Is there a gap in a qubit chain with the moves 001 ↔ 100 and 011 ↔ 101 ↔ 110?

Each site of an infinite chain has the states |0⟩, |1⟩, and H = Σhᵢ, where hᵢ acts on 3 consecutive sites as P₁ + P₂, with orthogonal projectors on
P₁: |001⟩ − 3|100⟩
P₂: |011⟩ − 3|101⟩ − |110⟩
Bound Δ, the infimum of the positive spectrum over all finite defects and domain walls between zero-energy states.

All bounds are rounded outwards (lower ones down, upper ones up). The percentage width comes from the printed bounds.

The moves conserve the count N(1). Up to period 3, the repeating patterns on which no term acts are 0 and 1.

Upper bounds. H maps a finite defect in such patterns only to other shapes and positions of it, and any positive level among these is at least Δ (z is the Bloch phase per step, tried at ±1). A search of hundreds of defects for low levels gave these examples:
- …111 0 111… only hops, in steps of 2. On it 11H = 11 − z − z⁻¹. At z = 1 this is 9/11.
- …000 1 000… only hops, in steps of 2. On it 10H = 10 − 3z − 3z⁻¹. At z = 1 this is 2/5.
- …000 10000100 111… reaches more than 1000 shapes. Keeping 3, 10, 40, 200, 1000 of them, always adding the narrowest neighbour (widths up to 8, 8, 8, 9, 11), and minimizing ⟨H²⟩/⟨H⟩, which ignores zero modes, gives Δ ≤ 1.60, 0.556, 0.126, 0.0176, 0.00570.

On 4 sites, h₁+h₂ splits the strings on which it acts into connected classes:
0001 0100 (and 1 more with this spectrum): [[1,−3], [−3,9]]/10, eigenvalues 0, 1
0011 0101 0110 1001 1010 1100: [[21,−30,−10,−33,0,0], [−30,90,30,0,0,0], [−10,30,20,0,−30,−10], [−33,0,0,110,0,−33], [0,0,−30,0,90,30], [0,0,−10,−33,30,109]]/110, characteristic polynomial x²(x − 1)²(12100x² − 24200x + 9811), eigenvalues 0 (×2), 0.565, 1 (×2), 1.43
0111 1011 1101 1110: [[1,−3,−1,0], [−3,10,0,−1], [−1,0,10,3], [0,−1,3,1]]/11, eigenvalues 0 (×2), 1 (×2)

On 5 sites, h₁+h₂+h₃ has these classes:
00001 00100 10000: [[1,−3,0], [−3,10,−3], [0,−3,9]]/10, eigenvalues 0, 7/10, 13/10
00010 01000: [[1,−3], [−3,9]]/10, eigenvalues 0, 1
the 10 strings connected to 00011: characteristic polynomial x²(10x − 7)²(x − 1)(10x − 13)²(12100x³ − 48400x² + 58111x − 19622), eigenvalues 0 (×2), 0.569, 7/10 (×2), 1, 13/10 (×2), …
the 10 strings connected to 00111: eigenvalues 0, 0.00351, 0.527, 0.837, 0.964, …
01111 10111 11011 11101 11110: [[1,−3,−1,0,0], [−3,10,0,−1,0], [−1,0,11,0,−1], [0,−1,0,10,3], [0,0,−1,3,1]]/11, eigenvalues 0 (×2), 10/11, 1, 12/11

Lower bounds. Let εₘ be the least nonzero level of m consecutive terms with open ends. Terms more than 2 apart commute, so their products are ≥ 0, and ‖h‖ ≤ 1. Squaring the block and adding its translates, as Knabe did, then gives Δ ≥ (mεₘ − 2²)/(m − 2), which no length below makes positive. More flexibly, a semidefinite program makes Σᵢⱼhᵢhⱼ/(m − |i − j|) − γΣhᵢ/m + Y⊗1 − 1⊗Y ≥ 0 on the block, where Y acts on the excited states of m − 1 terms, within each class of strings that they connect. Over all translates Y cancels and only distant products are missing, so H² ≥ γH and Δ ≥ γ.
m | largest matrix | εₘ ≥ | in the class of | unknowns in Y | γ | seconds
3 | 10 | 0.00351 | 00111 | 15 | fails (≈ −0.90) | 0.05
4 | 20 | 0.00326 | 000111 | 91 | fails (≈ −0.77) | 0.05
5 | 35 | 0.00324 | 0000111 | 422 | fails (≈ −0.011) | 0.2
6 | 70 | 0.00331 | 00000111 | 1684 | fails (≈ −0.0051) | 2
7 | 126 | 0.00331 | 000000111 | 6439 | 0.00292 | 55
8 | 252 | 0.00331 | 0000000111 | – | not run | 0.1

What mattered at m = 7. Each version of that inequality is limited by a worst block state (uncertified), whose products at distance 0, 1, … add up to about the best γ, in units of its energy. With Y = 0 it has 46, 9, 39, 5, 1, <1, ≈0% of its energy on successive terms, whereas Y forces equal shares.
version | % of its energy in the leading parts of h | products by distance | γ
Y = 0 | P₂: 88, P₁: 12 | 1.000, −0.104, −1.268, 0.0004, 0.002, ≈0, ≈0 | none
no products beyond distance 2 | P₂: 82, P₁: 18 | 1.000, −0.121, −0.918 | none
full | P₂: 84, P₁: 16 | 1.0000, −0.1206, −0.8978, 0.0035, 0.0176, 0.0001, 0.0002 | 0.00292

So 0.00292 ≤ Δ ≤ 0.00570, a width of 49% of the upper bound.